Two bosons in a one-dimensional trap with a point barrier

Two identical bosons A of mass 1 move on a continuous line, each in a harmonic trap with ħ = ω = 1, at whose centre sits a fixed point barrier B. Pairs repel by gδ(x − x′), with g(AA) = 5 and g(AB) = 0.5. E is the lowest level of odd parity.

Bounds are rounded outwards (lower ones down, upper ones up). Gaps come from the printed numbers.

In mass-scaled coordinates this is a plane oscillator, where a pair of reduced mass μ makes a δ line of strength γ = g√μ: 5√(1/2) = 3.5355 for AA and 0.5√1 = 0.50000 for AB. Each ordering fills a wedge of angle φ, with cos²φ = (1/2) × 1/1² = 1/2 (45.00°) for AAB and φ = 90° for ABA. Free levels are 2, 4, 4, 6, 6, 6, 8, 8, …, and hard cores on all three pairs give 1 + 180°/45.00° in AAB, so 2 ≤ E ≤ 5.

In the free state with (1, 0) quanta along and across AA, √π V = 3.5355 + 2 × 0.50000 × 1/2 ≈ 4.036, so first order estimates 2 + 4.036/√π = 4.277.

Weinstein weakens each line by letting it act on only n Hermite modes. With G their free resolvent, each negative eigenvalue of 1/γ + G(ε) is a level lifted above ε. Take ε = 3.02 and the mode x exp(−x²/2), which leaves 1.52 for the motion across. On one line G = Γ(−0.51)/2Γ(−0.01) = 0.0176. Between lines whose directions differ by θ, √π G = Σⱼ C(2j, j) 4⁻ʲ cos²ʲ⁻¹θ (cos²θ − 2j sin²θ)/(2j + 2 − ε):
AA and AB, θ = 45.00°: √(1/2) × [−1/1.02 − (1/4)/0.98 − (9/32)/2.98 − (25/128)/4.98 − (245/2048)/6.98 + …], so the whole series gives G = −0.5587
AB and the other AB, θ = 180° − 90.00°: G = 0 at a right angle.
On AA and the normalized sum of the AB modes (whose coupling to AA gains √2), 1/γ + G = [[0.2828 + 0.0176, −0.7901], [−0.7901, 2.0000 + 0.0176 + 0]], with eigenvalues −0.0078 and 2.33. Of one free level under 3.02, none can stay, so E ≥ 3.02. At 3.07, [[0.344, −0.773], [−0.773, 2.061]] lifts zero of one, too few.

Rayleigh–Ritz with polynomials in each wedge's polar coordinates gives upper bounds. Gaps are relative to the shift from 2, about 1.07.
n | trial functions | lower | upper | gap | time
1 | 4 | 3.02 | 3.35 | 31% | 80 ms
2 | 12 | 3.0677 | 3.0719 | 0.39% | 90 ms
4 | 40 | 3.07028 | 3.07058 | 0.028% | 0.11 s
8 | 84 | 3.070539 | 3.070580 | 0.0038% | 0.16 s
16 | 180 | 3.0705731 | 3.0705793 | 0.00058% | 0.28 s
32 | 288 | 3.0705782 | 3.0705793 | 0.00010% | 0.67 s
So 3.0705782 ≤ E ≤ 3.0705793. Eight modes give 2.233 without AA (whose trial ⟨V⟩ is 0.252) and 2.726 without AB (whose trial ⟨V⟩ is 0.294).

The same methods enclose the other low levels of this symmetry.
level | free | bounds (lower at n = 8) | all cores hard
second | 4 | [4.674706, 4.674711] | 1 + 360°/90.00° ≈ 5.000 in ABA
third | 4 | [4.99339, 4.99355] | 3 + 180°/45.00° ≈ 7.000 in AAB
fourth | 6 | [6.615548, 6.615563] | 3 + 360°/90.00° ≈ 7.000 in ABA
fifth | 6 | [6.849074, 6.849080] | 5 + 180°/45.00° ≈ 9.000 in AAB
sixth | 6 | [6.93581, 6.93618] | 1 + 360°/45.00° ≈ 9.000 in AAB

Scaling all couplings:
g(AA), g(AB) | lower at n = 16 | upper
0.5, 0.05 | 2.2045447 | 2.2045449
2.5, 0.25 | 2.7210608 | 2.7210632
10, 1 | 3.4781886 | 3.4781986
50, 5 | 4.4567549 | 4.4567585